Classical Heisenberg spins on the checkerboard lattice, with J₁, J₂, J₃ and J₄

The infinite checkerboard lattice consists of the integer points (x, y) with x + y odd, with metric R² = x² + y². Only symmetries that also keep the grid of points with x and y both even count. Each site has a classical unit vector S in three dimensions, and H = Σ J Sᵢ·Sⱼ, counting each pair once, with couplings labelled by symmetry class.

class | R² | example | pairs per site
1 | 2 | (1,0) to (0,1) | 2
2 | 4 | (−1,0) to (1,0) | 1
3 | 8 | (−1,0) to (1,2) | 2
4 | 10 | (3,0) to (0,1) | 4

Bound the ground-state energy per site, E₀, for (J₁, J₂, J₃, J₄) = (−5, 3, 3, 2), (10, 2, 1, −1), (12, 7, 13, −8) and (8, 5, −6, −4).

Decimal bounds are rounded outwards (lower ones down, upper ones up). The field that saturates the spins is rounded up, and gaps come from the printed bounds.

The Luttinger–Tisza method relaxes |S| = 1 on every site to ⟨|S|²⟩ = 1 on average. The energy is then a quadratic form in Fourier modes, so E₀ ≥ min λ(k), where λ is the lowest eigenvalue of Λ = ½ Σ J e^(ik·r), summed over the separations r from one sublattice to another. Here k·r = ux + vy, and the sublattices are those of (0,1) and (1,0). The nonzero upper entries are
Λ₁₁ = J₂ cos 2v + 2J₃ cos 2u cos 2v
Λ₁₂ = 2J₁ cos u cos v + 2J₄(cos 3u cos v + cos u cos 3v)
Λ₂₂ = J₂ cos 2u + 2J₃ cos 2u cos 2v

Symmetric points of the zone, with some exact eigenvalues, are:
k₁ = (0°, 0°): J₂ + 2J₃ − 2J₁ − 4J₄, 2J₁ + J₂ + 2J₃ + 4J₄
k₂ = (90°, 0°): −J₂ − 2J₃, J₂ − 2J₃
k₃ = (90°, 90°): 2J₃ − J₂ (×2)

For (−5, 3, 3, 2), in terms of each class's mean C = ⟨Sᵢ·Sⱼ⟩, the energy per site is E = −10C₁ + 3C₂ + 6C₃ + 8C₄ ≥ −27. A squared sum of the spins a, b, c, … of a cluster is never negative, and averaging it over the cluster's symmetry images constrains these means. Brackets give the classes of its pairs. Elaborate squares can do better than simple ones, but are listed only where they match the best bound from λ.
On the straight row a (0,−1), b (1,0), c (2,1) [ab, bc in class 1; ac in 3], L₁ = ⟨|a − b + c|²⟩ = 3 − 4C₁ + 2C₃ ≥ 0.
On the square a (0,−1), b (−1,0), c (1,0), d (0,1) [ab, ac, bd, cd in 1; ad, bc in 2], ⟨|b + c − a − d|²⟩ = 4 − 8C₁ + 4C₂, so L₂ = 1 − 2C₁ + C₂ ≥ 0.
On a (2,−1), b (−1,0), c (0,1), d (1,2) [bc, cd in 1; ac, bd in 3; ab, ad in 4], ⟨|b + d − a − c|²⟩ = 4 − 4C₁ + 4C₃ − 4C₄, so L₃ = 1 − C₁ + C₃ − C₄ ≥ 0.
On a (1,−2), b (0,−1), c (1,0), d (3,0), e (0,1), f (2,1) [ab, bc, ce, cf, df in 1; be, cd in 2; ac, ef in a further class 2′, with R² = 4; ad, bf in 3; ae, af, bd, de in 4], ⟨|a + b − c + d + e + f|²⟩ = 6 − 2C₁ + 4C₃ + 8C₄, so L₄ = 3 − C₁ + 2C₃ + 4C₄ ≥ 0. So E + 80/7 = (1/7)L₁ + 3L₂ + (8/7)L₃ + (16/7)L₄ ≥ 0.
In floating point, λ = 7, −9, 3 at the symmetric points. The least found is −10.3647, at k = (70°, 0°). A grid of N steps along each reciprocal period misses at most B(2π/N)²/8, where B sums bounds on Λ's second derivatives in those phases. With B = 43, the grids N = 8, 64, 8192 (refined only where needed, in interval arithmetic) have the least λ = −10.3192, −10.3639, −10.36467, and so prove E₀ ≥ −13.7, −10.416, −10.3647, in 0.1 s. The eigenvector there would need |S|² = (0.57, 1.43) on the sublattices.
Coplanar spins at azimuth k·r + φ on the site at r (one φ for each sublattice), with k = (68°, 0°), φ = (0°, 0°), all at polar angle 90° (as whenever none is given), have C = (0.374607, 0.140330, −0.719340, −0.269469) and E ≤ −9.7968. Noncoplanar spins, optimized in the 32-site cell with periods (4,0), (0,16) (directions not listed), have C = (0.295586, −0.256946, −0.766182, −0.209011) and E ≤ −9.9958. So −10.3647 ≤ E₀ ≤ −9.9958. Relative to the size of the upper bound, the gaps were 170% (bonds), 14% (squares) and 3.7% (Luttinger–Tisza). The lower bound used only ⟨|S|²⟩ = 1, so it holds for every mode. The uniform mode has eigenvalue 7, so at magnetization M, E ≥ −10.3647 + 17.3647M², and a field h ≥ 34.73, which adds −hM, saturates the spins.

For (10, 2, 1, −1), E = 20C₁ + 2C₂ + 2C₃ − 4C₄ ≥ −28.
On the sites of L₂, ⟨|a + b + c + d|²⟩ = 4 + 8C₁ + 4C₂, so L₅ = 1 + 2C₁ + C₂ ≥ 0.
On a (2,−1), b (−1,0), c (1,0), d (0,1), e (1,2) [ac, bd, cd, de in 1; bc in 2; ce in 2′; ad, be in 3; ab, ae in 4], ⟨|b + d + e − a − c|²⟩ = 5 + 4C₁ − 2C₂ − 4C₄ − 2C₂′ ≥ 0. On the centred square a (0,−1), b (2,−1), c (1,0), d (0,1), e (2,1) [ac, bc, cd, ce in 1; ad, be in 2; ab, de in 2′; ae, bd in 3], ⟨|a + b + 3c + d + e|²⟩ = 13 + 24C₁ + 4C₂ + 4C₃ + 4C₂′ ≥ 0. Adding these two with weights 2 and 1 cancels C₂′ and leaves L₆ = 23 + 32C₁ + 4C₃ − 8C₄ ≥ 0. So E + 27/2 = 2L₅ + (1/2)L₆ ≥ 0.
Here λ = −12, −4, 0 at the symmetric points. The least found is −27/2, at k = (30°, 30°).
Coplanar spins with k = (30°, 30°), φ = (0°, 180°) have C = (−3/4, 1/2, 1/4, 0) and E = −27/2. So E₀ = −27/2. The gaps were 107% (bonds) and 0 (squares).

For (12, 7, 13, −8), E = 24C₁ + 7C₂ + 26C₃ − 32C₄ ≥ −89.
On the sites of L₃, ⟨|a + b + c + d|²⟩ = 4 + 4C₁ + 4C₃ + 4C₄, so L₇ = 1 + C₁ + C₃ + C₄ ≥ 0.
On the sites of L₄, ⟨|b + c + e + f − a − d|²⟩ = 6 + 2C₁ + 4C₃ − 8C₄, so L₈ = 3 + C₁ + 2C₃ − 4C₄ ≥ 0. So E + 207/5 = 7L₅ + (8/5)L₇ + (42/5)L₈ + (38/5)(1 + C₃) ≥ 0.
Here λ = 25, −33, 19 at the symmetric points. The least found is −37.0574, at k = (72.9°, 0°). With B = 158, the grids N = 8, 64, 8192 have the least λ = −36.1770, −37.0564, −37.05737, and so prove E₀ ≥ −48.4, −37.25, −37.0574. The eigenvector there would need |S|² = (0.60, 1.40) on the sublattices.
Coplanar spins with k = (71.7°, 0°), φ = (0°, 180°) have C = (−0.313992, 0.098591, −0.802817, 0.252079) and E ≤ −35.7854. Noncoplanar spins, optimized in the 20-site cell with periods (4,0), (0,10) (directions not listed), have C = (−0.25119, −0.24374, −0.84141, 0.20322) and E ≤ −36.1144. So −37.0574 ≤ E₀ ≤ −36.1144. The gaps were 146% (bonds), 15% (squares) and 2.6% (Luttinger–Tisza).

For (8, 5, −6, −4), E = 16C₁ + 5C₂ − 12C₃ − 16C₄ ≥ −49.
On the rectangle a (0,−1), b (−1,0), c (2,1), d (1,2) [ab, cd in 1; ac, bd in 3; ad, bc in 4], ⟨|a + b − c − d|²⟩ = 4 + 4C₁ − 4C₃ − 4C₄, so L₉ = 1 + C₁ − C₃ − C₄ ≥ 0.
On a (0,−1), b (2,−1), c (−1,0), d (3,0), e (0,1), f (2,1) [ac, bd, ce, df in 1; ae, bf in 2; ab, ef in 2′; af, be in 3; ad, bc, cf, de in 4; cd in a further class 5, with R² = 16], ⟨|b + d + f − a − c − e|²⟩ = 6 + 8C₁ + 4C₂ − 4C₃ − 8C₄ − 4C₂′ − 2C₅, so 3 + 4C₁ + 2C₂ − 2C₃ − 4C₄ − 2C₂′ − C₅ ≥ 0. On a (0,−1), b (2,−1), c (−1,0), d (1,0), e (3,0), f (0,1), g (2,1) [ac, ad, bd, be, cf, df, dg, eg in 1; af, bg, cd, de in 2; ab, fg in 2′; ag, bf in 3; ae, bc, cg, ef in 4; ce in 5], ⟨|2a + 2b − 2c − d − 2e + 2f + 2g|²⟩ = 25 − 48C₁ + 24C₂ + 16C₃ − 32C₄ + 16C₂′ + 8C₅ ≥ 0. Adding these two with weights 8 and 1 cancels C₂′ and C₅ and leaves L₁₀ = 49 − 16C₁ + 40C₂ − 64C₄ ≥ 0. So E + 281/16 = (5/2)L₅ + 12L₉ + (1/16)L₁₀ ≥ 0.
Here λ = −7, 7, −17 at the symmetric points. The least found is −17.5625, at k = (64.3°, 64.3°).
Coplanar spins with k = (64.3°, 64.3°), φ = (0°, 180°) have C = (−0.18806, −0.62388, 0.38923, 0.42271) and E ≤ −17.5624. So −281/16 ≤ E₀ ≤ −17.5624. The gaps were 179% (bonds) and 0.00057% (squares, at the level of rounding).